Where Temple's bound loses for ¹Σ⁺, ³Σ⁺ and ³Π in Li₂H₂⁶⁺ (line, R = 0.8 bohr)

Two electrons move in the continuum around fixed nuclei: Li(1), H(1), Li(2) and H(2) lie on a line in that order, with spacing R, where R = 0.8. In atomic units Ĥ = h₁ + h₂ + 1/r₁₂, with h = −∇²/2 − 3/r_Li(1) − 1/r_H(1) − 3/r_Li(2) − 1/r_H(2). Energies omit the nuclear repulsion, 3·3/0.8 + 1/1.6 + 9/1.6 + 3/2.4 = 18.75. The point group is C∞v, of whose rotations about the z axis only multiples of 45° are used to sort the states. In each of the sectors ¹Σ⁺ (totally symmetric), ³Σ⁺ and ³Π (transforming like x), the levels are E₀ ≤ E₁ ≤ …, with each multiplet counted once. How is a trial function's residual spread over kinetic energy, and what does weighting it gain?

Bounds are rounded outwards (lower ones and ρ down, upper ones up), and gaps and percentages come from the printed numbers. Gaps, w and w·m are rounded up, and shares of ‖r‖² down.

Certified lower bounds on the levels of h include −9.008 (1σ), −8.041 (2σ), −5.010 (3σ), −4.501 (1π) and −3.398 (2π). Their sums bound the levels of Ĥ, as the repulsion is positive. Bazley's projection, 1/r₁₂ ≥ (Q r₁₂ Q)⁻¹ with Q spanned by the pairs of 31 orbitals, restores part of it:

sector | some low configurations without repulsion | Bazley's E₀ ≥ | Bazley's E₁ ≥
¹Σ⁺ | (1σ)² −18.016, 1σ 2σ −17.049, (2σ)² −16.082 | −16.776 | −15.762
³Σ⁺ | 1σ 2σ −17.049, 1σ 3σ −14.018, 2σ 3σ −13.051 | −16.358 | −13.143
³Π | 1σ 1π −13.509, 2σ 1π −12.542, 1σ 2π −12.406 | −12.722 | −11.868

For a normalized ψ of K symmetrized correlated Gaussians, λ = ⟨Ĥ⟩ is an upper bound and r = (Ĥ − λ)ψ is the residual. If λ < ρ ≤ E₁, then (Ĥ − E₀)(Ĥ − ρ) ≥ 0, which gives Temple's E₀ ≥ λ − ‖r‖²/(ρ − λ). Even with half its kinetic energy, h is certified to stay above −14.8. So with T the electrons' kinetic energy and any s > 0, Ĥ + c ≥ (T + s)/2 for c = 29.6 + s/2. Dividing the product by Ĥ + c discounts the residual's short wavelengths, and gives the weighted bound E₀ ≥ λ − μ(ρ + c)/(ρ − λ) for a certified μ ≥ 2⟨r|(T + s)⁻¹|r⟩. Both norms are rounded up far enough to cover the rounding of λ.

Both norms come from m(t) = ⟨r|exp(−tT)|r⟩, in which kinetic energies above about 1/t are damped: ‖r‖² = m(0), and μ must be at least 2∫exp(−st)m(t)dt over t > 0. That integrand is convex, so trapezoids overestimate it, and any μ ≥ Σ w·m will do. The weight w is exp(−st) times the lengths of the intervals beside t, with 2/s for the unbounded one. Each sector's first table has m for several bases, and that sum for the largest, all rounded up. Its second compares some smaller bases' gaps with their error, estimated by the height δ of their λ above the best one.

¹Σ⁺ has ρ = −15.762, s = 5 and c = 32.1:

t | m, K = 16 | m, K = 64 | m, K = 256 | w | w·m
0 | 18.9 | 4.75 | 0.724 | 5.00×10⁻⁶ | 3.62×10⁻⁶
5×10⁻⁶ | not computed | not computed | 0.0501 | 2.00×10⁻⁵ | 1.01×10⁻⁶
2×10⁻⁵ | not computed | 1.44 | 0.0186 | 9.50×10⁻⁵ | 1.77×10⁻⁶
0.0001 | not computed | 0.612 | 0.00553 | 0.000480 | 2.66×10⁻⁶
0.0005 | 4.95 | 0.234 | 0.00186 | 0.00190 | 3.54×10⁻⁶
0.002 | 1.99 | 0.0780 | 0.000671 | 0.00941 | 6.32×10⁻⁶
0.01 | 0.642 | 0.0174 | 0.000170 | 0.0457 | 7.77×10⁻⁶
0.05 | 0.124 | 0.00243 | 2.16×10⁻⁵ | 0.148 | 3.20×10⁻⁶
0.2 | 0.0123 | 0.000261 | 1.97×10⁻⁶ | 0.203 | 4.00×10⁻⁷

The sum is at most 3.03×10⁻⁵. With μ = 3.03×10⁻⁵ and λ = −16.728880 the gap is 3.03×10⁻⁵·16.338/0.966880 ≤ 0.000512, against Temple's 0.724/0.966880 ≤ 0.749. So E₀ ∈ [−16.729392, −16.728880].

K | λ | δ | ‖r‖² | μ | Temple gap/δ | weighted gap/δ
4 | −16.349 | 0.380 | 41.6 | 0.674 | 186 | 49
8 | −16.580 | 0.149 | 29.6 | 0.249 | 243 | 33
16 | −16.688 | 0.0409 | 18.9 | 0.0881 | 499 | 38
64 | −16.7277 | 0.00118 | 4.75 | 0.00291 | 4168 | 42

³Σ⁺ has ρ = −13.143, s = 5 and c = 32.1:

t | m, K = 16 | m, K = 64 | m, K = 256 | w | w·m
0 | 17.2 | 3.84 | 0.547 | 1.00×10⁻⁶ | 5.47×10⁻⁷
1×10⁻⁶ | not computed | not computed | 0.0439 | 5.00×10⁻⁶ | 2.20×10⁻⁷
5×10⁻⁶ | not computed | not computed | 0.0172 | 1.90×10⁻⁵ | 3.27×10⁻⁷
2×10⁻⁵ | not computed | 0.579 | 0.00634 | 9.50×10⁻⁵ | 6.03×10⁻⁷
0.0001 | 7.15 | 0.205 | 0.00189 | 0.000480 | 9.08×10⁻⁷
0.0005 | 2.57 | 0.0802 | 0.000653 | 0.00190 | 1.25×10⁻⁶
0.002 | 0.881 | 0.0257 | 0.000232 | 0.00941 | 2.19×10⁻⁶
0.01 | 0.268 | 0.00631 | 5.88×10⁻⁵ | 0.0457 | 2.69×10⁻⁶
0.05 | 0.0438 | 0.000818 | 7.00×10⁻⁶ | 0.148 | 1.04×10⁻⁶
0.2 | 0.00434 | 7.37×10⁻⁵ | 5.38×10⁻⁷ | 0.203 | 1.10×10⁻⁷

The sum is at most 9.89×10⁻⁶. With μ = 9.89×10⁻⁶ and λ = −16.3444772 the gap is 9.89×10⁻⁶·18.957/3.2014772 ≤ 0.0000586, against Temple's 0.547/3.2014772 ≤ 0.171. So E₀ ∈ [−16.3445358, −16.3444772].

K | λ | δ | ‖r‖² | μ | Temple gap/δ | weighted gap/δ
4 | −16.106 | 0.238 | 40.8 | 0.425 | 58 | 11
8 | −16.270 | 0.0745 | 32.2 | 0.155 | 138 | 13
16 | −16.326 | 0.0185 | 17.2 | 0.0380 | 292 | 12
32 | −16.3413 | 0.00318 | 6.92 | 0.00742 | 680 | 14
64 | −16.34407 | 0.000407 | 3.84 | 0.00106 | 2947 | 15

³Π has ρ = −11.868, s = 10 and c = 34.6 (its Gaussians also reach ³Φ, which Bazley's bound puts above −11.038):

t | m, K = 16 | m, K = 64 | m, K = 256 | w | w·m
0 | 7.64 | 2.72 | 0.522 | 2.00×10⁻⁵ | 1.05×10⁻⁵
2×10⁻⁵ | not computed | not computed | 0.0297 | 0.000100 | 2.97×10⁻⁶
0.0001 | not computed | 0.280 | 0.0127 | 0.000480 | 6.10×10⁻⁶
0.0005 | 1.71 | 0.103 | 0.00527 | 0.00190 | 1.01×10⁻⁵
0.002 | 0.869 | 0.0433 | 0.00226 | 0.00932 | 2.11×10⁻⁵
0.01 | 0.307 | 0.0134 | 0.000715 | 0.0435 | 3.12×10⁻⁵
0.05 | 0.0646 | 0.00230 | 0.000138 | 0.116 | 1.61×10⁻⁵
0.2 | 0.00899 | 0.000253 | 1.66×10⁻⁵ | 0.0474 | 7.87×10⁻⁷

The sum is at most 9.89×10⁻⁵. With μ = 9.89×10⁻⁵ and λ = −12.70871 the gap is 9.89×10⁻⁵·22.732/0.84071 ≤ 0.00268, against Temple's 0.522/0.84071 ≤ 0.621. So E₀ ∈ [−12.71139, −12.70871].

K | λ | δ | ‖r‖² | μ | Temple gap/δ | weighted gap/δ
2 | −12.298 | 0.411 | 23.4 | 0.384 | 132 | 49
4 | −12.493 | 0.216 | 15.0 | 0.206 | 111 | 35
8 | −12.632 | 0.0767 | 14.7 | 0.111 | 251 | 43
16 | −12.685 | 0.0237 | 7.64 | 0.0365 | 395 | 43

At most 2.72 m(t) of ‖r‖² can lie at kinetic energies T < 1/t, so the rest lies higher. That share is shown for the largest basis, using a lower bound on its ‖r‖². The table also gives the factors by which the error and the two norms fall as K grows, and the enclosure's width relative to the ionization energy (the ion's ground energy, from a separate trial function, less this level's upper bound: −9.006 + 16.728 = 7.722 for ¹Σ⁺, −9.006 + 16.344 = 7.338 for ³Σ⁺, −9.006 + 12.708 = 3.702 for ³Π).

sector | share of ‖r‖² | K | δ falls by | μ by | ‖r‖² by | width | seconds for the largest basis
¹Σ⁺ | 1 − 2.72·0.0501/0.723 ≥ 81% at T > 200000 | 8 → 64 | 126 | 86 | 6.2 | 0.0066% | 31
³Σ⁺ | 1 − 2.72·0.0439/0.546 ≥ 78% at T > 1000000 | 16 → 64 | 45 | 36 | 4.5 | 0.00080% | 32
³Π | 1 − 2.72·0.0297/0.520 ≥ 84% at T > 50000 | 4 → 16 | 9.1 | 5.6 | 2.0 | 0.072% | 52